Building the Kantorovich potential of three electrons on 9 sites of a face-centred cubic lattice

A finite lattice model has three electrons, at most one per site. With coordinates in units of 1/√2, the sites are A (2,2,0), B (1,0,1), C (3,0,1), D (0,1,1), E (1,2,1), F (2,0,2), G (1,1,2), H (2,2,2), J (3,3,2). The screened pair energy 120 exp(−r/2)/r is rounded to w = 73, 42, 29, 22, 18, 12 at squared distances r² = 1, 2, 3, 4, 5, 7. The mean occupations are ρ = A 0.2, B 0.4, C 0.2, D 0.8, E 0.4, F 0.2, G 0.4, H 0.2, J 0.2. A plan is a mixture of configurations (lists of occupied sites) with these means, and V is the least mean repulsion of any plan. No quantum state with these occupations has less.

The pair energies are
   B  C  D  E  F  G  H  J
A 29 29 29 73 22 29 42 29
B    42 73 42 73 73 29 12
C       18 22 73 29 29 18
D          73 29 73 29 12
E             29 73 73 29
F                73 42 18
G                   73 22
H                      73

Given any potential u on the sites, call a configuration's repulsion minus its sum of u its net energy. If c is the lowest of the 84 net energies, averaging gives V ≥ c + Σ u_i ρ_i. Start from the Fermi–Amaldi potential, 2/3 of Σ_{j≠i} w_ij ρ_j, rounded: u = A 67, B 94, C 54, D 74, E 100, F 83, G 108, H 87, J 42. The lowest is BEJ, with c = 83 − 94 − 100 − 42 = −153, so V ≥ −153 + 246.6 = 93.6.

If every lowest configuration has at most k electrons in a set S, but ρ(S) > k, raising u on S by δ gains δ(ρ(S) − k), until a fuller configuration ties. Each step scans many sets for an S with a large gain. It lists the configurations that are lowest, then one that ties with them soonest and its present net energy.
1. S = DG has ρ = 1.2 but gets none from BEJ. ADF has 1 there, at 80 − 67 − 74 − 83 = −144, so δ = 9. Now u = (67, 94, 54, 83, 100, 83, 117, 87, 42), c = −153, V ≥ 104.4.
2. S = BD has ρ = 1.2 but gets 1 from ADF, BEJ, DFH. BDH has 2 there, at 131 − 94 − 83 − 87 = −133, so δ = 20. Now u = (67, 114, 54, 103, 100, 83, 117, 87, 42), c = −173, V ≥ 108.4.
3. S = DEG has ρ = 1.6 but gets 1 from ADF, BDH, BEJ, DFH. ADG has 2 there, at 131 − 67 − 103 − 117 = −156, so δ = 17. Now u = (67, 114, 54, 120, 117, 83, 134, 87, 42), c = −190, V ≥ 118.6.
4. S = C has ρ = 0.2 but gets none from ADF, ADG, BDH, BEJ, DFH. CDG has 1 there, at 120 − 54 − 120 − 134 = −188, so δ = 2. Now u = (67, 114, 56, 120, 117, 83, 134, 87, 42), c = −190, V ≥ 119.
5. S = DE has ρ = 1.2 but gets 1 from ADF, ADG, BDH, BEJ, CDG, DFH. DEF has 2 there, at 131 − 120 − 117 − 83 = −189, so δ = 1. Now u = (67, 114, 56, 121, 118, 83, 134, 87, 42), c = −191, V ≥ 119.2.

The lowest configurations can now be mixed into ρ, and such a plan attains the bound:
probability | configuration | repulsion | sum of u
0.2 | ADG | 29 + 29 + 73 = 131 | 322
0.2 | BDH | 73 + 29 + 29 = 131 | 322
0.2 | BEJ | 42 + 12 + 29 = 83 | 274
0.2 | CDG | 18 + 29 + 73 = 120 | 311
0.2 | DEF | 73 + 29 + 29 = 131 | 322
Hence V = 0.2·131 + 0.2·131 + 0.2·83 + 0.2·120 + 0.2·131 = 119.2, which is 65.64 below the mean field, Σ_{i<j} w_ij ρ_i ρ_j = 184.84. Relative to that 65.64, the gap was 39% initially, 23% after step 1, 0.91% after step 3 and 0.30% after step 4.

Other starting points would have given:
trial potential | u, rounded | lowest | V ≥ | gap
zero | 0, 0, 0, 0, 0, 0, 0, 0, 0 | CDJ | 48 | 108%
the Hartree potential Σ_{j≠i} w_ij ρ_j | 100, 141, 81, 111, 150, 124, 162, 130, 62 | BEH | 92.4 | 41%
the potential of ρ less the one unit of charge nearest the site (its own first) | 57, 98, 44, 96, 106, 66, 118, 72, 30 | BEJ | 108.4 | 16%